The order of the levels of a Coulomb potential with an exponential well

In the continuum in three dimensions, H = −½∇² + V(r) in atomic units, with V(r) = −1/r − 8e^(−r). A level's label starts with its number of radial nodes plus ℓ + 1. In what order do the lowest levels come, and how short a proof does each step have?

Bounds are rounded outwards (lower ones down, upper ones up), and each staircase's heights away from the curve that it bounds, sometimes with an extra margin. Gaps between levels come from the printed numbers.

At a fixed energy ε, w = √r times the radial function obeys w″ = Qw in the variable ln r, with Q = (ℓ + ½)² + 2r²(V − ε). By Sturm's theorem its zeros count the sector's levels below ε, and raising Q can only remove zeros. So a staircase above Q can prove that one level is below ε, and a staircase below Q that the next is above. The table lists consecutive levels from a validated integration, with the running number of states, not counting spin. It then gives the gap to the next level, between the middles of their intervals and relative to the lower one's binding energy, a separating ε, and the fewest steps found for the two staircases, with at most 60 each and round radii.

level | E between | states | gap | ε | steps
1s | −4.185 and −4.184 | 1 | 60% | −2.4 | 5 + 3
2p | −1.662 and −1.661 | 4 | 33% | −1.4 | 13 + 17
2s | −1.119 and −1.118 | 5 | 60% | −0.6 | 9 + 6
3d | −0.4488 and −0.4487 | 10 | 28% | −0.38 | 19 + 29
3p | −0.3212 and −0.3211 | 13 | 35% | −0.27 | 34 + 37
3s | −0.2104 and −0.2103 | 14 | 65% | −0.12 | 15 + 8
4p | −0.07428 and −0.07427 | 17 | 8.0% | – | none found
4s | −0.06835 and −0.06834 | 18 | 11% | – | none found
4d | −0.06117 and −0.06116 | 23 | – | – | –

Two of these pairs of staircases are written out below. On a step of height ±k², let a be k times its length in ln r. Then y = w′/w becomes k(y + k tanh a)/(k + y tanh a) for +k², and k(y − k tan a)/(k + y tan a) for −k². A finite first step starts w at y = k, and the last step adds a zero if it's entered with y < −k. A wall is an infinitely high step, which starts w at zero or ends the count. Each row gives the radius where a step ends, its height (proved in interval arithmetic), a, the new y and the zeros so far. The proof itself uses unrounded a and y.

For 2p < −1.4, Q = 2.25 − 2r + 2.8r² − 16r²e^(−r), and a staircase above Q must give at least one zero:
r | height | a | y | zeros
0.29 | 2.26 | – | 1.503 | 0
0.44 | 0.9 | 0.3955 | 1.166 | 0
0.56 | −0.08 | 0.06821 | 0.8944 | 0
0.68 | −0.85 | 0.1790 | 0.6189 | 0
0.81 | −1.56 | 0.2185 | 0.3077 | 0
0.98 | −2.2 | 0.2826 | −0.1159 | 0
1.4 | −2.78 | 0.5947 | −1.305 | 0
1.6 | −2.05 | 0.1912 | −1.921 | 0
1.8 | −0.84 | 0.1079 | −2.614 | 0
2.1 | 1.76 | 0.2045 | −3.895 | 0
2.55 | 7.24 | 0.5224 | −8.516 | 0
3.9 | 32.12 | 2.408 | 6.144 | 1
∞ | wall | – | – | 1

For 2s > −1.4, Q = 0.25 − 2r + 2.8r² − 16r²e^(−r), and a staircase below Q must give at most one zero:
r | height | a | y | zeros
0.039 | 0.15 | – | 0.3873 | 0
0.078 | 0.02 | 0.09803 | 0.3164 | 0
0.125 | −0.18 | 0.2001 | 0.2001 | 0
0.17 | −0.4 | 0.1945 | 0.07113 | 0
0.21 | −0.62 | 0.1664 | −0.06019 | 0
0.26 | −0.92 | 0.2049 | −0.2629 | 0
0.31 | −1.23 | 0.1951 | −0.5057 | 0
0.37 | −1.62 | 0.2252 | −0.8771 | 0
0.46 | −2.22 | 0.3244 | −1.718 | 0
0.59 | −3.05 | 0.4347 | −4.656 | 0
1.6 | −5.06 | 2.244 | −0.5108 | 1
1.85 | −4.06 | 0.2925 | −1.210 | 1
2.1 | −2.48 | 0.1996 | −1.810 | 1
2.35 | −0.25 | 0.05624 | −2.309 | 1
2.75 | 2.58 | 0.2525 | −2.965 | 1
3.7 | 8.18 | 0.8487 | −3.487 | 1
∞ | 25.76 | – | k ≈ 5.075 | 1

For 2s < −0.6, Q = 0.25 − 2r + 1.2r² − 16r²e^(−r), and a staircase above Q must give at least two zeros:
r | height | a | y | zeros
0.135 | 0.26 | – | 0.5099 | 0
0.25 | −0.25 | 0.3081 | 0.2648 | 0
0.36 | −0.95 | 0.3554 | −0.08805 | 0
0.5 | −1.76 | 0.4358 | −0.7283 | 0
1.1 | −2.87 | 1.336 | 9.812 | 1
2.2 | −6.92 | 1.823 | −1.487 | 1
2.95 | −2.49 | 0.4629 | −4.294 | 1
4.6 | 13.04 | 1.604 | 9.954 | 2
∞ | wall | – | – | 2

For 3d > −0.6, Q = 6.25 − 2r + 1.2r² − 16r²e^(−r), and a staircase below Q must give no zeros:
r | height | a | y | zeros
0.66 | 1.85 | – | 1.360 | 0
0.91 | 0.09 | 0.09636 | 0.9676 | 0
1.15 | −1.17 | 0.2532 | 0.5584 | 0
2.5 | −2.16 | 1.141 | −1.449 | 0
3.3 | 0.54 | 0.2040 | −2.156 | 0
∞ | 6.29 | – | k ≈ 2.508 | 0